A local average in the lattice gas on the diamond lattice with two types of bond

The infinite diamond lattice has sites A and B in each cell (x,y,z). With a bare letter meaning cell 0, the bonds of type 1 are the translates of A–B and A–B(−1,0,0); those of type 2 are the translates of A–B(0,−1,0) and A–B(0,0,−1). Each site holds n = 0 or 1 particles. The Boltzmann weight has a factor 5^(nᵢnⱼ) for each bond of type 1, (1/3)^(nᵢnⱼ) for each bond of type 2 and (1/10)^nᵢ for each site. Bound ⟨nᵢ⟩ on site B, averaged over the lattice's symmetries, in any periodic Gibbs state.

Bounds are rounded outwards (lower ones down, upper ones up), and the gaps between them come from the printed numbers.

Averaging over lattice symmetries keeps a state Gibbs. In a Gibbs state any finite set of free sites has Boltzmann probabilities given its boundary (the Dobrushin–Lanford–Ruelle equations), but the boundary's distribution is unknown. So any quantity's average lies between its least and greatest conditional mean, and terms that average to zero by symmetry may be added to it first. The tables give these conditional means, with one boundary state for each distinct row of means, and in each ⟨X⟩ is the wanted average.

Let site 0 = A be free, with the boundary 1 = B, 2 = B(−1,0,0), 3 = B(0,−1,0), 4 = B(0,0,−1). Take X = n₀, Y = (n₁ + n₂)/2 and V = (n₃ + n₄)/2. By symmetry ⟨X⟩ = ⟨Y⟩ and ⟨Y⟩ = ⟨V⟩.
boundary | odds 0:1 | X | Y | V | X + (3/26)(X − Y) − (21/104)(Y − V) | X + (19/16)(X − Y) − (7/40)(Y − V)
0000 | 10:1 | 1/11 | 0 | 0 | 29/286 | 0.199
0001 | 30:1 | 1/31 | 0 | 1/2 | 0.137 | 0.158
0011 | 90:1 | 1/91 | 0 | 1 | 0.214 | 0.199
0100 | 2:1 | 1/3 | 1/2 | 0 | 0.213 | 0.048
0101 | 6:1 | 1/7 | 1/2 | 1/2 | 0.102 | −0.281
0111 | 18:1 | 1/19 | 1/2 | 1 | 0.102 | −0.391
1100 | 2:5 | 5/7 | 1 | 0 | 0.479 | 1/5
1101 | 6:5 | 5/11 | 1 | 1/2 | 0.291 | −0.281
1111 | 18:5 | 5/23 | 1 | 1 | 0.127 | −0.712
X + (3/26)(X − Y) − (21/104)(Y − V) is least at 0000, so ⟨X⟩ ≥ 29/286. X + (19/16)(X − Y) − (7/40)(Y − V) is greatest at 1100, so ⟨X⟩ ≤ 1/5.

Let sites 0 = B(−1,0,0) and 1 = A be free, with the boundary 2 = A(−1,0,0), 3 = A(−1,1,0), 4 = A(−1,0,1), 5 = B, 6 = B(0,−1,0), 7 = B(0,0,−1). Take X = (n₀ + n₁)/2, Y = (n₂ + n₅)/2 and V = (n₃ + n₄ + n₆ + n₇)/4. By symmetry ⟨X⟩ = ⟨Y⟩ and ⟨X⟩ = ⟨V⟩.
boundary | odds 00:01:10:11 | X | Y | V | X + (1/8)(X − Y) − (2/11)(X − V) | X + (17/28)(X − Y) − (8/51)(X − V)
000000 | 20:2:2:1 | 3/25 | 0 | 0 | 0.113 | 0.17403
000001 | 60:2:6:1 | 5/69 | 0 | 1/4 | 0.114 | 0.144
000011 | 180:2:18:1 | 11/201 | 0 | 1/2 | 0.143 | 0.158
000100 | 20:10:2:5 | 11/37 | 1/2 | 0 | 0.218 | 0.128
000101 | 60:10:6:5 | 13/81 | 1/2 | 1/4 | 0.134 | −0.032
000111 | 180:10:18:5 | 19/213 | 1/2 | 1/2 | 0.1125 | −0.096
001001 | 180:6:6:1 | 7/193 | 0 | 1/2 | 0.125 | 0.131
001011 | 540:6:18:1 | 13/565 | 0 | 3/4 | 0.158 | 0.151
001100 | 60:30:2:5 | 21/97 | 1/2 | 1/4 | 0.187 | 0.050
001101 | 180:30:6:5 | 23/221 | 1/2 | 1/2 | 0.127 | −0.074
001111 | 540:30:18:5 | 29/593 | 1/2 | 3/4 | 0.120 | −0.115
011011 | 1620:18:18:1 | 19/1657 | 0 | 1 | 0.193 | 0.173
011100 | 180:90:2:5 | 51/277 | 1/2 | 1/2 | 0.202 | 0.042
011101 | 540:90:6:5 | 53/641 | 1/2 | 3/4 | 0.152 | −0.066
011111 | 1620:90:18:5 | 59/1733 | 1/2 | 1 | 0.151 | −0.097
100100 | 4:2:2:5 | 7/13 | 1 | 0 | 0.383 | 0.174
100101 | 12:2:6:5 | 9/25 | 1 | 1/4 | 0.260 | −0.046
100111 | 36:2:18:5 | 15/61 | 1 | 1/2 | 0.198 | −0.172
101101 | 36:6:6:5 | 11/53 | 1 | 1/2 | 0.162 | −0.228
101111 | 108:6:18:5 | 17/137 | 1 | 3/4 | 0.128 | −0.310
111111 | 324:18:18:5 | 23/365 | 1 | 1 | 0.116 | −0.359
X + (1/8)(X − Y) − (2/11)(X − V) is least at 000111, so ⟨X⟩ ≥ 0.1125. X + (17/28)(X − Y) − (8/51)(X − V) is greatest at 000000, so ⟨X⟩ ≤ 0.1741.

Using every such identity gives a linear program for the boundary states' probabilities. Each row below adds one set of free sites, which replaces any that it contains. Gaps are relative to |⟨nᵢ⟩|, which is 0.140 at the last row's midpoint.
region added | unknowns | ⟨nᵢ⟩ ≥ | ⟨nᵢ⟩ ≤ | gap | time
each single site | 9 | 0.101 | 0.200 | 71% | 0.01 s
B(−1,0,0), A | 24 | 0.126 | 0.173 | 34% | 0.01 s
B(0,−1,0), A | 48 | 0.126 | 0.163 | 26% | 0.02 s
B(0,0,−1), A(0,1,−1), A | 108 | 0.126 | 0.159 | 24% | 0.04 s
A, B, A(1,0,0) | 168 | 0.132 | 0.151 | 14% | 0.06 s
B(0,0,−1), A(0,1,−1), B(0,−1,0), A | 372 | 0.133 | 0.151 | 13% | 0.2 s
B(0,0,−1), B(−1,1,−1), A(0,1,−1), B(−1,0,0), A | 1,460 | 0.134 | 0.146 | 8.6% | 5 s
B(0,0,−1), A(0,1,−1), B(0,1,−1), A, B, A(0,1,0) | 1,492 | 0.134 | 0.145 | 7.9% | 5 s

In row 5, the range is [0.011, 0.353] from one region and its own symmetries alone, [0.128, 0.165] with identities between single sites and [0.132, 0.151] with those between pairs. The largest shifts, in total variation, that each neighbour alone can cause in a site's distribution sum to as much as 2×8/21 + 2×20/77 ≈ 1.28, so Dobrushin's criterion does not apply. With the weight 5^(nᵢnⱼ) changed to w^(nᵢnⱼ), row 5 gives [0.093, 0.094] at w = 2, [0.105, 0.109] at w = 3, [0.177, 0.244] at w = 8 and [0.279, 0.431] at w = 15.